¹²⁴Pm in the d5/2–g7/2 shell model with a Gaussian force

¹²⁴Pm is modelled as eleven protons and 13 neutrons outside an inert ¹⁰⁰Sn core, in the finite basis of the orbits 1d5/2 and 0g7/2 at ε = 0 and 0.2 MeV. They interact only through the force v exp(−r₁₂²/(0.6 b)²), for oscillator orbitals of length b, with v = −72, −48, 0 and 0 MeV in triplet-even, singlet-even, triplet-odd and singlet-odd states. Bound the ground-state energy E, the lowest of 504 levels.

After allowing for any numerical error, bounds are rounded outwards (lower ones down, upper ones up). Gaps come from the printed numbers, and each set of other percentages is rounded to sum to 100%, counting any unlisted rest.

Diagonal elements of the interaction V, in MeV:
d5/2–d5/2, J = 0…5: −0.91, −0.76, −0.26, −0.52, −0.13, −0.96
d5/2–g7/2, J = 1…6: −1.47, −0.62, −0.43, −0.41, −0.22, −0.59 (T = 0) and 0, −0.04, −0.01, −0.10, −0.01, −0.34 (T = 1)
g7/2–g7/2, J = 0…7: −0.99, −0.88, −0.30, −0.46, −0.15, −0.49, −0.08, −1.07
Between J = 0 pairs in d5/2, g7/2, V ≈ [−0.91, −0.43; −0.43, −0.99].

Average over all determinants of protons (d5/2)⁶ (g7/2)⁵, neutrons (d5/2)⁶ (g7/2)⁷. Pair counts times means of the unrounded V, isospin 0 then 1, are 21·(−0.7859) + 45·(−0.2229) for d5/2–d5/2, 36·(−0.5064) + 108·(−0.1198) for d5/2–g7/2 and 19.6875·(−0.7568) + 46.3125·(−0.1727) for g7/2–g7/2. With Σε = 2.4, this centroid gives E ≤ −78.20.

H is the sum over 276 pairs of V + (ε₁ + ε₂)/23, whose lowest eigenvalues, with their (J, T), are at least −1.758 (1, 0), −1.371 (0, 1), −1.051 (7, 0) and −0.973 (5, 0). So E ≥ 276·(−1.758) ≥ −485.21.

Minimizing ⟨H⟩ over two-body density matrices that obey necessary conditions gives a lower bound. Coupled to good angular momentum, the matrix has 43 entries, with ⟨T²⟩ ≥ 2. D, Q and G require ⟨O†O⟩ ≥ 0 for O = aa, a†a† and a†a, and T1 and T2 require ⟨O†O + OO†⟩ ≥ 0 for a†a†a† and a†a†a, in blocks labelled by the rank and isospin of O. Where a row's optimum clearly violates a block not yet imposed, one is named. The last row gives up isospin averaging, to fix exactly Z = 11 valence protons.
conditions | blocks, largest size | E ≥ | gap | violated eigenvalue | time
D | 14, 3 | −407.96 | 21453% | G(1, 0): −19 | 10 ms
DQ | 28, 3 | −84.80 | 331% | G(1, 0): −0.29 | 30 ms
DG | 30, 4 | −83.55 | 250% | Q(2, 0): −0.21 | 60 ms
DQG | 44, 4 | −81.31 | 103% | T2(9/2, 1/2): −0.044 | 80 ms
+T1 | 63, 17 | −81.31 | 103% | T2(9/2, 1/2): −0.044 | 0.2 s
+T2 | 84, 49 | −81.00 | 83% | – | 0.6 s
+sharp Z | 88, 97 | −80.38 | 42% | – | 9 s
From above, Hartree–Fock (0.1 s) gives −79.16 and diagonalization (504 states, 0.2 s) gives −79.73. So −80.38 ≤ E ≤ −79.73 MeV, with the lower bound from the +sharp Z row, whose own certificate isn't printed. Gaps to that upper bound are shares of 1.53 MeV, the trial state's gain below the centroid.

In the trial state, the DQG certificate's squares make up its gap of 1.58 MeV (G 67%, Q 33%). Of its 16 G blocks, these matter most. Listed, from unrounded values, are the lowest eigenvalue at the DQ optimum, the MeV lost if the block is dropped, its squares' value in the trial state, and the main transitions in its leading square.
block | eigenvalue | loss | value | transitions
(1, 0) | −0.29 | 0.41 | 0.43 | 49% g7/2→d5/2, 20% d5/2→d5/2, 17% d5/2→g7/2
(5, 0) | −0.29 | 0.40 | 0.28 | 35% g7/2→d5/2, 25% g7/2→g7/2, 25% d5/2→d5/2
(3, 0) | −0.29 | 0.14 | 0.09 | 46% g7/2→g7/2, 42% d5/2→d5/2, 9% g7/2→d5/2
(7, 0) | −0.11 | 0.073 | 0.25 | 100% g7/2→g7/2

The orbits' occupations (uncertified), and the number of pairs in the fullest J = 0 isotriplet, with I the total spin:
optimum | d5/2 | g7/2 | pairs | ⟨I²⟩
DQ | 10.53 | 13.47 | 6.13 | −101.4
DQG | 10.86 | 13.14 | 3.76 | 0.0
+T1 | 10.86 | 13.14 | 3.76 | 0.0
+T2 | 10.96 | 13.04 | 3.62 | 1.6
Hartree–Fock | 11.94 | 12.06 | 2.97 | 49.0
diagonalization | 11.09 | 12.91 | 2.74 | 2.0

With ⟨H⟩ ≤ −79.73 added, the last rung proves that the lowest state has, on average, 9.03 to 12.00 nucleons in d5/2 and 11.99 to 14.97 in g7/2.